7 + 8 unequal charges on the sphere S² with the long-range repulsion −r

15 classical particles lie on the unit sphere in ℝ³: 7 of kind A with charge q = 1 and 8 of kind B with charge q = 2. A pair at chord distance r has the energy qq′ times −r. Enclose the lowest total energy E₀.

Bounds are rounded outwards (lower ones down, upper ones up). Unless stated otherwise, gaps come from the printed bounds, and shares of the gap are rounded so that they add up.

With t = x·y = 1 − r²/2, two unit charges have f(t) = −(2 − 2t)^(1/2). The zonal polynomials of S² are P₁ = t, P₂ = (3t² − 1)/2, P₃ = (5t³ − 3t)/2, P₄ = (35t⁴ − 30t² + 3)/8, … By the addition theorem, Σ_ij z_i z_j P_k(t_ij) ≥ 0 for any weights z.

First take z = q. Then any h = Σ c_k P_k ≤ f with c₁, c₂, … ≥ 0 gives E₀ ≥ [529c₀ − 39h(1)]/2, as Σq = 23 and Σq² = 39. That is the Delsarte–Yudin problem for M = 529/39 ≈ 13.564 equal particles. If their low multipoles vanished, a particle's partners would have Σ t^j = M⟨t^j⟩ − 1, with the uniform average ⟨t^j⟩, that is −1, 3.5214, −1, 1.7128, −1, 0.9377, … The best h of degree m touches f at the nodes t of their Gauss or Radau rule, with weights w, and proves 19.5 Σ w f. The table uses the unrounded t and w.
m | t (w) | f(t) | lower bound
1 | −0.080 (12.56) | −1.469 | −360.1
2 | −1 (3.07), 0.218 (9.49) | −2.000, −1.251 | −351.26
3 | −0.629 (5.98), 0.419 (6.58) | −1.805, −1.078 | −348.838
4 | −1 (1.24), −0.408 (5.92), 0.490 (5.41) | −2.000, −1.678, −1.009 | −348.402
5 | −0.871 (2.32), −0.296 (5.22), 0.510 (5.03) | −1.934, −1.610, −0.9902 | −348.338

A single h touches f at the same t for all pairs, whatever their charges. Instead give pairs of the kinds a and b their own h_ab = c_ab + Σ G_k[a, b] P_k ≤ f. If the matrices G_k are positive semidefinite, each multipole term T_k = ½ Σ_ij q_i q_j G_k[a_i, a_j] P_k(t_ij) is nonnegative, and E is a constant plus Σ_pairs qq′(f − h_ab) + Σ T_k. A certificate of degree 4, checked in interval arithmetic, is
h_AA = −1.34192 + 0.7823 P₁ + 0.1631 P₂ + 0.0582 P₃ + 0.0193 P₄
h_AB = −1.34352 + 0.7742 P₁ + 0.1534 P₂ + 0.048 P₃ + 0.0122 P₄
h_BB = −1.34606 + 0.7663 P₁ + 0.1443 P₂ + 0.0398 P₃ + 0.0078 P₄
The G_k pass an exact positivity test, with determinants 9.1×10⁻⁵, 3.8×10⁻⁶, 1.2×10⁻⁵, 1.7×10⁻⁶. The constant is qq′c_ab for each pair, less ½q² Σ_k G_k[a, a] for each particle:
E₀ ≥ 21 × (−1.34192) + 112 × (−1.34352) + 112 × (−1.34606) − 3.5 × 1.0229 − 16 × 0.9582 = −348.32463.

Semidefinite programs give the best certificates. The middle columns are the dual optimum's nearest shell with at least 0.05 partners, as t (partners), and are uncertified.
degree | A around A | A around B | B around B | lower bound | seconds
1 | −0.01 (6) | −0.06 (7) | −0.112 (7) | −360.0 | 0.06
2 | 0.318 (5.19) | 0.245 (4.97) | 0.168 (5.49) | −351.21 | 0.1
4 | 0.652 (3.69) | 0.524 (2.23) | 0.401 (3.75) | −348.317 | 0.2
5 | 0.725 (2.28) | 0.549 (2.45) | 0.399 (3.46) | −348.2209 | 0.2
6 | 0.714 (2.74) | 0.559 (2.03) | 0.403 (3.69) | −348.2146 | 0.2
10 | 0.713 (3.25) | 0.562 (1.58) | 0.418 (3.8) | −348.2010 | 0.4
18 | 0.714 (3.22) | 0.562 (1.58) | 0.418 (3.8) | −348.2007 | 0.7

The best of 800 numerical descents (point group Cs) has its nearest pairs in these ranges (up to four in a row).
pairs | t (partners) | energy of all such pairs
A around A | 0.76 to 0.65 (2.86), 0.24 (0.57), 0.07 to −0.02 (1.71), −0.5 (0.57) | −23.73854
A around B | 0.63 to 0.55 (1.13), 0.49 to 0.47 (0.75), 0.05 to −0.08 (1.5), −0.28 to −0.41 (1.13) | −166.44807
B around B | 0.47 to 0.39 (3.5), −0.29 (0.25), −0.36 (0.5), −0.47 to −0.52 (2.25) | −157.99177
So −348.2007 ≤ E₀ ≤ −348.1783. Relative to the correlation energy (the 21.51 saved over random positions), the gap is 0.74% with a single h of degree 5, and with matrices 55% at degree 1, 14% at 2, 0.64% at 4, 0.20% at 5, 0.17% at 6, 0.11% at 10 and 0.10% at 18.

From unrounded values, the last gap comes from f − h on AB pairs (23%), T₆ (16%), T₃ (14%), T₄ (9%) and other terms, each no larger (38% in all). In the degree-18 certificate, the top eigenvectors of G₁, G₂, …, times the charges, weight a B 1.97, 1.84, 1.57, 1.16 times as much as an A, against the charge ratio 2.